Handy–Bessis bounds for the potential −1/r + r + r² (five dimensions, ℓ = 1)

A particle in five dimensions has H = p² + V(r), with V = −1/r + r + r² and ħ = 2m = 1. Its angular momentum is ℓ = 1. Bound the lowest level of this sector, E₀.

Bounds, including derived ones, are rounded outwards (lower ones down, upper ones up). Widths and widening factors come from the printed numbers.

The reduced radial function u obeys −u″ + Uu = Eu, with U = 6r⁻² − r⁻¹ + r + r², and vanishes at the origin like r³. The lowest state has no node, so μₜ = ∫rᵗ Gu dr, with G = r³, are the moments of a positive measure. For a test function Gh, (H − E)Gh = GR with
  R = −h″ − 6r⁻¹h′ + (r² + r − r⁻¹ − E)h.
At E = E₀, ∫GRu dr = 0. Taking h = rᵗ gives
  μₜ₊₂ + μₜ₊₁ − Eμₜ − μₜ₋₁ − t(t + 5)μₜ₋₂ = 0
With μ₀ = 1, in terms of E, μ₁ and μ₋₁,
  μ₂ = E − μ₁ + μ₋₁
  μ₃ = 1 − E + μ₁ + Eμ₁ + 5μ₋₁
  μ₄ = 13 + E + E² − 2Eμ₁ − 5μ₋₁ + Eμ₋₁
  μ₅ = −13 + E − 2E² + 23μ₁ + 3Eμ₁ + E²μ₁ + 6μ₋₁ + 4Eμ₋₁

Their Hankel matrix must be positive, also when weighted by r⁻¹. For instance,
  μ₂ − μ₁² = E − μ₁ + μ₋₁ − μ₁² ≥ 0
  μ₁μ₃ − μ₂² = −E² + μ₁ + Eμ₁ − 2Eμ₋₁ + Eμ₁² + 7μ₁μ₋₁ − μ₋₁² ≥ 0
Where that fails, some h has R > 0, which the integral above forbids at E₀. At E = 7.7,
  h = r⁴ − 14r³ + 74r² − 175r + 156.9
  h′ = 4r³ − 42r² + 148r − 175
  h″ = 12r² − 84r + 148
  R = r⁶ − 13r⁵ + 52.3r⁴ + 5.8r³ − 609.9r² + 1766.4r − 2069.13 + 893.1r⁻¹
R is positive for r > 0, with minimum 0.35 at r ≈ 2.61. As h > 0 too, the local energy E + R/h exceeds E, and E₀ > 7.7 (Barta).
At E = 8.3,
  h = r⁶ − 16.5r⁵ + 107.7r⁴ − 340r³ + 478r² − 89.1r − 297.9
  h′ = 6r⁵ − 82.5r⁴ + 430.8r³ − 1020r² + 956r − 89.1
  h″ = 30r⁴ − 330r³ + 1292.4r² − 2040r + 956
  R = r⁸ − 15.5r⁷ + 82.9r⁶ − 96.35r⁵ − 805.41r⁴ + 3928.2r³ − 7891.6r² + 8123.63r − 4130.33 + 832.5r⁻¹
R is positive for r > 0, with minimum 0.089 at r ≈ 1.92. Here h changes sign at r ≈ 3.00. Kept only where h < 0, so that hR < 0, the test function is a trial state of energy below E, so E₀ < 8.3.
The table has the best bounds found as more moments are used, each with an exactly checked h. Diagonalization guides the search for E. The interval's width is relative to the first excitation energy in this sector, E₁ − E₀ ≈ 4.45.

moments up to | matrix size | E₀ | width | seconds
r² | 2 | none | — | 0.02
r⁴ | 3 | ≥ 6.2 | — | 0.03
r⁶ | 4 | [7.80, 12.2] | 0.99 | 0.05
r⁸ | 5 | [7.80, 8.28] | 0.11 | 0.05
r¹⁰ | 6 | [8.03, 8.140] | 0.025 | 0.06
r¹² | 7 | [8.0978, 8.117] | 0.0043 | 0.06
r¹⁴ | 8 | [8.0979, 8.1023] | 9.9×10⁻⁴ | 0.08
r¹⁶ | 9 | [8.10037, 8.10095] | 1.3×10⁻⁴ | 0.1
r²⁰ | 11 | [8.100730, 8.100752] | 4.9×10⁻⁶ | 0.1
r²⁴ | 13 | [8.10074378, 8.10074426] | 1.1×10⁻⁷ | 0.2

With moments up to r¹⁰: leaving out the matrix weighted by r⁻¹ widens the interval to [4.3, 13.6], by a factor of 85. Any positive factor may multiply both the measure and the test function, which changes the recursion. With moments up to r¹⁰, and factors scaled to the diagonalized state's size:

factor | E₀ | width
exp(−r) | [8.085, 8.116] | 0.0070
exp(−2r) | [8.0969, 8.111] | 0.0032
exp(−5r) | [8.076, 8.1032] | 0.0061
exp(−0.2r²) | [8.10026, 8.1055] | 0.0012
exp(−0.6r²) | ≤ 8.100766 | —
exp(−1.5r²) | ≤ 8.30 | —

With the factor exp(−0.2r²),
  R = −h″ + (0.8r − 6r⁻¹)h′ + (0.84r² + r + 2.8 − r⁻¹ − E)h
  0.84μₜ₊₂ + μₜ₊₁ + [0.4(2t + 7) − E]μₜ − μₜ₋₁ − t(t + 5)μₜ₋₂ = 0
At E = 8.06,
  h = r⁶ + 20r⁵ − 350r⁴ + 1730r³ − 2930r² − 1220r + 6260
  h′ = 6r⁵ + 100r⁴ − 1400r³ + 5190r² − 5860r − 1220
  h″ = 30r⁴ + 400r³ − 4200r² + 10380r − 5860
  R = 0.84r⁸ + 17.8r⁷ − 274.46r⁶ + 1077r⁵ − 96.2r⁴ − 9552.6r³ + 25632.2r² − 26888.8r + 9312.4 + 1060r⁻¹
R is positive for r > 0, with minimum 7.5 at r ≈ 1.44. Also h > 0, so E₀ > 8.06.
At E = 8.12,
  h = r⁶ − 20r⁵ + 159r⁴ − 613r³ + 1060r² − 270r − 955
  h′ = 6r⁵ − 100r⁴ + 636r³ − 1839r² + 2120r − 270
  h″ = 30r⁴ − 400r³ + 1908r² − 3678r + 2120
  R = 0.84r⁸ − 15.8r⁷ + 113.04r⁶ − 330.52r⁵ − 105.68r⁴ + 3464.16r³ − 10126.4r² + 13917.4r − 9489.4 + 2575r⁻¹
R is positive for r > 0, with minimum 0.26 at r ≈ 2.00. Here h changes sign at r ≈ 3.60, so E₀ < 8.12.

moments up to | E₀ with this factor | width | seconds
r² | none | — | 0.02
r⁴ | [7.77, 12.3] | 1.0 | 0.04
r⁶ | [7.90, 8.32] | 0.094 | 0.04
r⁸ | [8.072, 8.113] | 0.0092 | 0.05
r¹⁰ | [8.10026, 8.1055] | 0.0012 | 0.06
r¹² | [8.10031, 8.10091] | 1.3×10⁻⁴ | 0.07
r¹⁴ | [8.100720, 8.100766] | 1.0×10⁻⁵ | 0.08
r¹⁶ | [8.1007432, 8.1007467] | 7.9×10⁻⁷ | 0.1
r²⁰ | [8.10074383, 8.10074388] | 1.1×10⁻⁸ | 0.2

E₀ is concave in the coefficient of r² in V, with slope ⟨r²⟩. The same method gives E₀ ≥ 7.88982 at 0.93 and E₀ ≥ 8.3057746 at 1.07. The chords to E₀ ≤ 8.10074388 at 1 put ⟨r²⟩ in [2.929, 3.014], and diagonalization gives 2.970.

Perturbation theory about the Coulomb potential −12/r, whose lowest state is r³ exp(−2r), multiplies that state by 1 + h₁ + h₂ + …, with
  h₁ = (44r − 9r² − 2r³)/24
  h₂ = (35645r² − 14225r³ − 1135r⁴ + 792r⁵ + 80r⁶)/23040
Its partial sums, of the terms as rounded, compare with the best bounds on E₀ as follows.

order | energy term | sum | (sum − nearer bound)/(E₁ − E₀)
0 and 1 | 103/12 ≈ 8.583 | 8.583 | 0.11
2 | −3439/2304 ≈ −1.493 | 7.090 | −0.23
3 | ≈ 6.208 | 13.298 | 1.2
4 | ≈ −44.384 | −31.086 | −8.8
5 | ≈ 412.311 | 381.225 | 84

Let E* be the lowest level for ℓ = 2. With test functions r⁴ exp(−0.2r²) h,
  R = −h″ + (0.8r − 8r⁻¹)h′ + (0.84r² + r + 3.6 − r⁻¹ − E)h
  0.84μₜ₊₂ + μₜ₊₁ + [0.4(2t + 9) − E]μₜ − μₜ₋₁ − t(t + 7)μₜ₋₂ = 0
  μ₂ = (−90 + 25E − 25μ₁ + 25μ₋₁)/21
  μ₃ = (2775 − 625E − 1685μ₁ + 525Eμ₁ + 3575μ₋₁)/441
  μ₄ = (374775 − 99875E + 13125E² + 121400μ₁ − 26250Eμ₁ − 157625μ₋₁ + 13125Eμ₋₁)/9261
At E = 10.2,
  h = r⁴ − 20r³ + 160r² − 550r + 687
  h′ = 4r³ − 60r² + 320r − 550
  h″ = 12r² − 120r + 320
  R = 0.84r⁶ − 15.8r⁵ + 111r⁴ − 219r³ − 796.92r² + 4317r − 6864.2 + 3713r⁻¹
R is positive for r > 0, with minimum 1.8 at r ≈ 2.88. Also h > 0, so E* > 10.2.
At E = 10.467,
  h = r⁶ − 19r⁵ + 145.6r⁴ − 555r³ + 1002.5r² − 468.4r − 560.77
  h′ = 6r⁵ − 95r⁴ + 582.4r³ − 1665r² + 2005r − 468.4
  h″ = 30r⁴ − 380r³ + 1747.2r² − 3330r + 2005
  R = 0.84r⁸ − 14.96r⁷ + 101.237r⁶ − 267.127r⁵ − 305.8152r⁴ + 4082.629r³ − 12071.0143r² + 17928.5128r − 13725.79241 + 4307.97r⁻¹
R is positive for r > 0, with minimum 0.17 at r ≈ 3.08. Here h changes sign at r ≈ 4.08, so E* < 10.467.
Moments up to r²⁰ put E* in [10.45673265, 10.45673270], and E* − E₀ in [2.35598877, 2.35598887].